The 2pπ level of FB¹³⁺ at R = 2 bohr

An electron in ℝ³ has H = −½Δ − 9/r_A − 5/r_B in atomic units, with A and B fixed 2 apart. In ξ = (r_A+r_B)/2 and η = (r_B−r_A)/2, 2pπ has axial angular momentum m = 1, no node in ξ and no node in η. We enclose the 2pπ eigenvalue E.

Bounds are rounded outwards (lower ones down, upper ones up). Gaps and percentages come from the printed numbers, unless stated otherwise.

At R = 0 the level is the 2p state of charge 14, at −49/2. At large R, 2pπ becomes A's n = 2 parabolic state with n₁ = 0, n₂ = 0, at −81/8. The multipole series −81/8 − 5/R + 10/(27R³) estimates −12.579, without proof.

With E = −(1/2)p², 2r_Ar_B(H−E) splits into
X = −∂(ξ²−1)∂ + 1/(ξ²−1) + p²(ξ²−1) − 28ξ on ξ > 1 and Y = −∂(1−η²)∂ + 1/(1−η²) + p²(1−η²) − 8η on |η| < 1.
Let α be X's lowest eigenvalue, and β Y's lowest. Both grow with p, and they cancel at the p of 2pπ. So any p and λ with α ≥ λ ≥ −β prove E ≥ −(1/2)p², and the reverse inequalities prove the reverse.

For a lower bound take p = 5.1 and λ = −11.4, and put ν = 28/2p = 140/51 and x = 10.2(ξ−1). Expand in Laguerre functions, f = √x e^(−x/2) Σ cₖLₖ⁽¹⁾(x), whose squared norms go as the binomials C(k+1,1). X is the diagonal 20.4(k+1) − ν(ν−1) − 28, plus D†D with D = x d/dx + x/2 − 89/51, minus 5.1/(x+20.4). D†D is a sum of squares that link neighbouring k. The last term is −1/4 plus more squares, since f²x/(x+20.4) is the minimum of (f−d)² + xd²/20.4 over a second series d with coefficients dₖ. Dropping the squares that reach k ≥ 2 can only lower X + 11.4. It leaves a diagonal tail ≥ 39.5 and this form, exact in the proof and rounded here:
−1.240c₀² + 38.32c₁² + (1.245c₀ + 2c₁)² + 0.25(c₀ − d₀)² + 0.5(c₁ − d₁)² + 0.02451(d₀ − d₁)².
Gaussian elimination, here and below on the exact form, gives the pivots 0.275 (d₀), 0.332 (c₀), 0.521 (d₁), 23.9 (c₁). Each negative one counts an eigenvalue under λ, and with no negative pivot, α ≥ −11.4.

On series Σ (2l+1)uₗPₗ⁽¹⁾(η) of associated Legendre functions, Y − 11.4 has the form Σ C(l+1,2)[(2l+1)(l²+l−19.4)uₗ² + 8(l+2)(uₗ−uₗ₊₁)² + 26.01(l+2)(l+3)(uₗ−uₗ₊₂)²/(2l+3)]. Dropping the squares that reach l ≥ 7 leaves a tail ≥ 36.6 and this symmetric 6×6 band matrix:
l | diagonal | to l+1 | to l+2 | pivot
1 | 34.22 | −24 | −62.42 | 34.2
2 | 141.9 | −96 | −222.9 | 125
3 | 607.8 | −240 | −520.2 | 338
4 | 1990 | −480 | −993.1 | 885
5 | 3589 | −840 | – | 1069
6 | 8003 | – | – | 2262
With no negative pivot, β ≥ 11.4 and E ≥ −(1/2)(5.1)² ≥ −13.01.

For an upper bound keep every square, but set the coefficients with k ≥ 2 or l ≥ 7 to zero, which can only raise α and β. At p = 5, λ = −11.7 and ν = 14/5, X + 11.7 gives
−1.59c₀² + 36.82c₁² + (1.3c₀ + 2c₁)² + 2(0.3c₁)² + 0.25(c₀ − d₀)² + 0.5(c₁ − d₁)² + 0.025(d₀ − d₁)² + 0.075d₁²,
which is about −0.58 at (d₀, c₀, d₁, c₁) = (9, 11, 0, −1), so α < −11.7. Y − 11.7 gives Σ C(l+1,2)[(2l+1)(l²+l−19.7)uₗ² + 8(l+2)(uₗ−uₗ₊₁)² + 25(l+2)(l+3)(uₗ−uₗ₊₂)²/(2l+3)], which is about −1829 at (u₁, u₂, u₃, u₄, u₅, u₆) = (50, 30, 15, 6, 2, 1). So β < 11.7 and E < −12.50.

Keeping N Laguerre and L Legendre terms, and tuning p, gives these bounds on E. The spreads are the distances between the two bounds on α, and on β, at the true p.
N | L | α spread | β spread | lower | upper | gap/(−E) | time
0 | 0 | – | – | −38.8 | none | – | 8 ms
2 | 2 | 0.0007 | 21 | −32.9 | −10.1 | 181% | 9 ms
2 | 4 | 0.0007 | 7 | −18.7 | −12.2 | 52% | 7 ms
2 | 6 | 0.0007 | 0.4 | −12.82 | −12.58 | 1.9% | 7 ms
2 | 8 | 0.0007 | 0.005 | −12.5995 | −12.5961 | 0.027% | 9 ms
3 | 10 | 1×10⁻⁶ | 3×10⁻⁵ | −12.596349 | −12.596330 | 0.00015% | 8 ms
3 | 12 | 1×10⁻⁶ | 8×10⁻⁸ | −12.59633202 | −12.59633141 | 4.8×10⁻⁶% | 8 ms
The first row, with no squares, solves 4p + 14/p − 196/p² = 34.25. With long cuts but one whole group of squares omitted, the bound is −28.5 without p²(1−η²) (126% too low), −13.8 without 8(1−η) (9.6% too low), −13.36 without D†D (6.1% too low) and −12.610 without the differences of the dₖ (0.11% too low). The estimate −12.579 was 0.14% too high.

Uncertified, the eigenfunctions of X and Y for 2pπ have ⟨ξ⟩ = 1.225, ⟨ξ²⟩ = 1.526, ⟨η⟩ = 0.782 and ⟨η²⟩ = 0.635. So ⟨1/r_A⟩ = (1.225 + 0.782)/(1.526 − 0.635) = 2.25, ⟨1/r_B⟩ = (1.225 − 0.782)/(1.526 − 0.635) = 0.497. Their unrounded values give ⟨−½Δ⟩ = 10.2 and, by the virial theorem, dE/dR = 1.2.

Changing the number of ξ nodes from 0, cuts that reach a gap of 0.01% before rounding give:
level | ξ, η nodes | p | N | L | E
2pπ | 0, 0 | 5.0 | 2 | 9 | [−12.597, −12.596]
3pπ | 1, 0 | 3.6 | 4 | 8 | [−6.4522, −6.4520]
4pπ | 2, 0 | 2.8 | 5 | 7 | [−4.0196, −4.0195]
5pπ | 3, 0 | 2.4 | 6 | 6 | [−2.7639, −2.7636]
6pπ | 4, 0 | 2.0 | 8 | 6 | [−2.0214, −2.0213]
Written as −196/(2(n−δ)²), their midpoints have the quantum defects δ ≈ −0.789, −0.897, −0.938, −0.955 and −0.963.